A two-dimensional donor in a disc with a magnetic field and a Robin wall: Temple and Lehmann bounds

In effective atomic units, H = ½(−i∇ + A)² − 2/r acts in the 2D continuum region r < 3, with ∂ψ/∂r = −½ψ at r = 3. The vector potential A_φ = 0.125r describes a uniform field B = 0.25. States go as e^(imφ). Enclose E, the second level with m = −1. Levels are counted within that sector.

Bounds, including intermediate ones, are rounded outwards (lower ones down, upper ones up). Gaps and percentages come from the printed numbers.

If E < ρ ≤ E₃, the third level, then (H − E)(H − ρ) ≥ 0. That gives Temple's E ≥ ⟨H⟩ − variance/(ρ − ⟨H⟩) whenever ⟨H⟩ < ρ. Here ½(m/r + A_φ)² = 0.5/r² − 0.125 + 0.0078125r². A polynomial with two nodes whose local energy Hψ/ψ is proved to exceed 2.17 shows that E₃ does too. Rounding down, take ρ = 2.1.

Put r = 3x and write the radial function as r f(x). On 0 < x < 1,
  Hf = [−64x f″ − 192f′ − (768 + 144x − 81x³)f]/(1152x).
The measure is x³ dx, and f needs f′(1) = −(5/2)f(1). The first three basis functions are
  f₁ = 7 − 5x,  Hf₁ = −(23/6)/x + 59/24 + (5/8)x + (63/128)x² − (45/128)x³
  f₂ = 9x − 7x²,  Hf₂ = −(3/2)/x − 26/9 + (85/24)x + (7/8)x² + (81/128)x³ − (63/128)x⁴
  f₃ = 11x² − 9x³,  Hf₃ = −44/9 + (1/6)x + (37/8)x² + (9/8)x³ + (99/128)x⁴ − (81/128)x⁵
i, j | ⟨fᵢ, fⱼ⟩ | ⟨fᵢ, Hfⱼ⟩ | ⟨Hfᵢ, Hfⱼ⟩
1, 1 | 29/12 | −17179/9216 | ≈1.94550462
1, 2 | 29/15 | −6031/4608 | ≈1.36491929
2, 2 | 13/8 | −124741/138240 | ≈0.996688971
1, 3 | 269/168 | −318301/322560 | ≈1.03403362
2, 3 | 39/28 | −874957/1330560 | ≈0.812203897
3, 3 | 49/40 | −215891/483840 | ≈0.745038277

The 2×2 secular equation ε² + 0.787155ε − 0.163580 ≈ 0 has roots −0.95792 and 0.17077 (rounded up), so E ≤ 0.17077. Lehmann's vector, which maximizes the Temple bound, is near
  f = 5f₁ − 7f₂ = 35 − 88x + 49x²,
  Hf = −(26/3)/x + 2341/72 − (65/3)x − (469/128)x² − (99/16)x³ + (441/128)x⁴,
with ⟨H⟩ = 55333/325440 ≈ 0.170 and variance 0.3812. Subtracting 0.3812/1.93 ≈ 0.198 gives E ≥ −0.028.
The 3×3 secular equation ε³ − 1.38143ε² − 2.37444ε + 0.0488476 ≈ 0 has roots −1.0121, 0.020336 and 2.3733 (rounded up), so E ≤ 0.020336. Lehmann's vector is near
  f = 4f₁ − 8f₂ + 3f₃ = 28 − 92x + 89x² − 27x³,
  Hf = −(10/3)/x + 329/18 − (76/3)x + (283/32)x² − (99/32)x³ + (801/128)x⁴ − (243/128)x⁵,
with ⟨H⟩ = 57415/1628352 ≈ 0.03526 and variance 0.06262. Subtracting 0.06262/2.065 ≈ 0.03032 gives E ≥ 0.0049.

More polynomials close the gap, which is given relative to Δ = E₃ − E ≈ 2.17:
functions | Ritz upper | Temple with Ritz's vector | Lehmann lower | gap/Δ | seconds
2 | 0.18 | −0.04 | −0.03 | 0.097 | 0.002
3 | 0.021 | −0.001 | 0.006 | 0.0069 | 0.003
4 | 0.01423 | 0.01396 | 0.01411 | 5.5e-5 | 0.005
5 | 0.0141903634 | 0.0141903582 | 0.0141903596 | 1.8e-9 | 0.007

At ρ = 2.1, raising the lower bound from 0.006 to 0.0141903596 closes 55% of the 3-function gap.

Local-energy bounds on the lowest level at five values of m:
m | lower | upper
1 | −0.7705 | −0.7704
0 | −7.9993 | −7.9992
−1 | −1.0205 | −1.0204
−2 | −0.4093 | −0.4092
−3 | 0.0663 | 0.0664
So E lies above the lowest levels of m = 1, 0, −1 and −2, and below every level of m = −3.